Building Bazley's bound for ¹Σ⁺, ³Σ⁺ and ³Π in BH₂⁵⁺ (line with spacings R and 2R, R = 1 bohr)

Two electrons move in the continuum around fixed nuclei: B, H(1) and H(2) lie on a line in that order, with spacings R and 2R, where R = 1. In atomic units Ĥ = h₁ + h₂ + 1/r₁₂, with h = −∇²/2 − 5/r_B − 1/r_H(1) − 1/r_H(2). Energies omit the nuclear repulsion, 5/1 + 1/2 + 5/3 ≈ 7.167. The point group is C∞v, of whose rotations about the z axis only multiples of 45° are used to sort the states. In each of the sectors ¹Σ⁺ (totally symmetric), ³Σ⁺ and ³Π (transforming like x), the levels are E₀ ≤ E₁ ≤ …, with each multiplet counted once. Which configurations carry the lower bound on E₀?

Bounds are rounded outwards (lower ones down, upper ones up). Gaps and percentages come from the printed numbers.

The states of h below −1.12 are counted by the eigenvalues above 1 of its Birman–Schwinger kernel. Expanding that in 1950 Sturmians, with a bound on the rest, shows that eigenvalue number 32 is at most 0.984, so there are only 31: 11×σ + 6×π + 3×δ + φ. Gaussian orbitals |i⟩ approximate those, and 6×σ + 3×π + δ more, marked °, allow for correlation. Bounds on their residuals prove h ≥ Σ eᵢ|i⟩⟨i| − 1.12(1 − P), where P projects on all 45. These are the main ones used below, with their radius about the centre of charge, their mean inverse distance from each kind of centre (which shows where they sit) and their e:

orbital | √⟨r²⟩ | ⟨1/r_B⟩ | ⟨1/r_H(1)⟩ | ⟨1/r_H(2)⟩ | e
1σ | 0.661 | 5.00 | 1.01 | 0.33 | −13.848
2σ | 0.842 | 1.29 | 1.76 | 0.44 | −5.077
1π | 1.13 | 1.30 | 0.86 | 0.34 | −4.283
3σ | 1.50 | 1.30 | 0.62 | 0.28 | −4.015
4σ | 1.9 | 0.63 | 0.78 | 0.90 | −2.865
2π | 1.8 | 0.66 | 0.71 | 0.43 | −2.433
3π | 2.5 | 0.61 | 0.49 | 0.27 | −2.099
6σ | 2.7 | 0.58 | 0.49 | 0.52 | −1.977
7σ | 2.7 | 0.58 | 0.50 | 0.64 | −1.962
6π | 4.2 | 0.36 | 0.31 | 0.20 | −1.253
11σ | 4.6 | 0.30 | 0.32 | 0.44 | −1.152
12σ° | 2.1 | 1.12 | 0.77 | 0.45 | −0.710
7π° | 2.2 | 1.13 | 0.61 | 0.31 | −0.631
13σ° | 2.1 | 1.12 | 1.26 | 0.36 | −0.374
8π° | 1.9 | 1.25 | 1.02 | 0.34 | −0.140
9π° | 0.84 | 3.52 | 1.00 | 0.34 | 5.638
17σ° | 0.82 | 8.20 | 0.98 | 0.33 | 10.447

Without repulsion a configuration has its bare energy, the sum of its e. A state with an electron outside P is only known to lie above −13.848 − 1.12 = −14.968, a ceiling on every bound from these orbitals. Bazley's projection restores part of the repulsion: by Cauchy–Schwarz, 1/r₁₂ is at least the operator that is (Q r₁₂ Q)⁻¹ on a set Q of configurations and 0 elsewhere, so that replacement lowers every level. A bound is set either by an eigenvalue of the matrix inside Q or by something left outside. Q starts from the lowest configuration. Each later step adds the lowest one outside if that holds the bound down, and otherwise the one that gains most at that step. The first few give a certificate: with their bare energies D on a diagonal and a rounded matrix M ≥ Q r₁₂ Q, completing squares in D + M⁻¹ − x leaves as many negative ones as there are eigenvalues below x. That is done with the exact M⁻¹ and shown rounded, without terms under 0.0005, and rounding M and x can leave it a little below the table's row for the same configurations. The conclusions use each table's last row, and not these short certificates.

¹Σ⁺ has 17·18/2 (σ⊗σ) + 9·10/2 (π⊗π) + 4·5/2 (δ⊗δ) + 1·2/2 (φ⊗φ) = 209 configurations. From above, 128 correlated Gaussians give −24.7110, which leaves 2.9850 to recover from bare (1σ)².

added to Q | its bare energy | bound set by | E₀ ≥ | recovered
(1σ)² | −13.848 − 13.848 = −27.696 | Q's matrix | −25.412 | 76.5%
1σ 17σ° | −13.848 + 10.447 = −3.401 | Q's matrix | −25.360 | 78.3%
1σ 3σ | −13.848 − 4.015 = −17.863 | Q's matrix | −25.300 | 80.3%
1σ 2σ | −13.848 − 5.077 = −18.925 | Q's matrix | −25.270 | 81.3%
1σ 13σ° | −13.848 − 0.374 = −14.222 | Q's matrix | −25.245 | 82.1%
1σ 7σ | −13.848 − 1.962 = −15.810 | Q's matrix | −25.223 | 82.8%
1σ 4σ | −13.848 − 2.865 = −16.713 | Q's matrix | −25.207 | 83.4%
all 209 |  | Q's matrix | −24.918 | 93.1%

For the first three, with x = −25.309:

rows of M | rows of M⁻¹, to four decimals | diagonal of D + M⁻¹ − x
0.439  −0.072  −0.105 | 2.4022  0.3905  0.2519 | 0.0152
−0.072  0.492  −0.076 | 0.3905  2.1175  0.1805 | 24.0255
−0.105  −0.076  1.119 | 0.2519  0.1805  0.9296 | 8.3756

The quadratic form is about 24.026(v₂ + 0.016v₁ + 0.008v₃)² + 8.374(v₃ + 0.030v₁)² + 0.0014v₁². Outside Q nothing is below 1σ 2σ at −18.925, so E₀ ≥ −25.309, against the table's −25.300.

³Σ⁺ has 17·16/2 (σ⊗σ) + 9·8/2 (π⊗π) + 4·3/2 (δ⊗δ) = 178 configurations. From above, 256 correlated Gaussians give −17.8730, which leaves 1.0520 to recover from bare 1σ 2σ.

added to Q | its bare energy | bound set by | E₀ ≥ | recovered
1σ 2σ | −13.848 − 5.077 = −18.925 | Q's matrix | −18.000 | 87.9%
1σ 4σ | −13.848 − 2.865 = −16.713 | Q's matrix | −17.982 | 89.6%
1σ 6σ | −13.848 − 1.977 = −15.825 | Q's matrix | −17.975 | 90.3%
1σ 7σ | −13.848 − 1.962 = −15.810 | Q's matrix | −17.969 | 90.9%
1σ 12σ° | −13.848 − 0.710 = −14.558 | Q's matrix | −17.962 | 91.5%
1σ 11σ | −13.848 − 1.152 = −15.000 | Q's matrix | −17.957 | 92.0%
1σ 13σ° | −13.848 − 0.374 = −14.222 | Q's matrix | −17.951 | 92.6%
all 178 |  | Q's matrix | −17.891 | 98.3%

For the first three, with x = −17.976:

rows of M | rows of M⁻¹, to four decimals | diagonal of D + M⁻¹ − x
1.082  −0.251  −0.118 | 0.9592  0.1203  0.0653 | 0.0102
−0.251  2.225  −0.412 | 0.1203  0.4787  0.0848 | 1.7417
−0.118  −0.412  2.494 | 0.0653  0.0848  0.4181 | 2.5691

The quadratic form is about 2.569(v₃ + 0.025v₁ + 0.033v₂)² + 1.739(v₂ + 0.068v₁)² + 0.0006v₁². Outside Q nothing is below 1σ 3σ at −17.863, so E₀ ≥ −17.976, against the table's −17.975.

³Π has 17·9 (σ⊗π) + 9·4 (π⊗δ) + 4·1 (δ⊗φ) = 193 configurations. From above, 128 correlated Gaussians give −17.0190, which leaves 1.1120 to recover from bare 1σ 1π.

added to Q | its bare energy | bound set by | E₀ ≥ | recovered
1σ 1π | −13.848 − 4.283 = −18.131 | Q's matrix | −17.162 | 87.1%
1σ 3π | −13.848 − 2.099 = −15.947 | Q's matrix | −17.140 | 89.1%
1σ 7π° | −13.848 − 0.631 = −14.479 | Q's matrix | −17.131 | 89.9%
1σ 2π | −13.848 − 2.433 = −16.281 | Q's matrix | −17.121 | 90.8%
1σ 6π | −13.848 − 1.253 = −15.101 | Q's matrix | −17.113 | 91.5%
1σ 9π° | −13.848 + 5.638 = −8.210 | Q's matrix | −17.106 | 92.2%
1σ 8π° | −13.848 − 0.140 = −13.988 | Q's matrix | −17.098 | 92.9%
all 193 |  | Q's matrix | −17.039 | 98.2%

For the first three, with x = −17.133:

rows of M | rows of M⁻¹, to four decimals | diagonal of D + M⁻¹ − x
1.033  −0.261  −0.122 | 1.0116  0.1305  0.0893 | 0.0136
−0.261  2.174  −0.221 | 0.1305  0.4830  0.0719 | 1.6690
−0.122  −0.221  1.705 | 0.0893  0.0719  0.6022 | 3.2562

The quadratic form is about 3.256(v₃ + 0.027v₁ + 0.022v₂)² + 1.667(v₂ + 0.077v₁)² + 0.0012v₁². Outside Q nothing is below 1σ 2π at −16.281, so E₀ ≥ −17.133, against the table's −17.131.

Taking out of the full Q every configuration with an orbital of one symmetry lowers the bounds by:

orbitals | ¹Σ⁺ | ³Σ⁺ | ³Π
σ | 2.778 (to bare (1σ)²) | 1.034 (to bare 1σ 2σ) | 1.092 (to bare 1σ 1π)
π | 0.091 | 0.011 | 1.092 (to bare 1σ 1π)
δ | 0.001 | under 0.001 | 0.012
φ | under 0.001 | unused | under 0.001

The full bounds took 30 s. In the vector that attains each (uncertified), the slack comes from the projected repulsion and from replacing h by e. Those two parts reach from the unrounded bound up to that vector's own true energy, and so need not add up to the gap to the Gaussians' upper bound. That gap is also given relative to the ionization energy (the ion's ground energy, from a separate trial function, less this level's upper bound: −13.838 + 24.711 = 10.873 for ¹Σ⁺, −13.838 + 17.873 = 4.035 for ³Σ⁺, −13.838 + 17.019 = 3.181 for ³Π).

sector | leading weights | true − projected repulsion | ⟨h₁ + h₂⟩ − bare | gap
¹Σ⁺ | (1σ)² 0.992, 1σ 3σ 0.0025, 1σ 2σ 0.0019 | 2.8766 − 2.6795 = 0.1971 | 0.0232 | 0.2070 (1.9%)
³Σ⁺ | 1σ 2σ 0.979, 1σ 4σ 0.0094, 1σ 3σ 0.0053 | 0.9907 − 0.9847 = 0.0060 | 0.0133 | 0.0180 (0.45%)
³Π | 1σ 1π 0.973, 1σ 3π 0.012, 1σ 2π 0.0086 | 1.0347 − 1.0264 = 0.0083 | 0.0136 | 0.0200 (0.63%)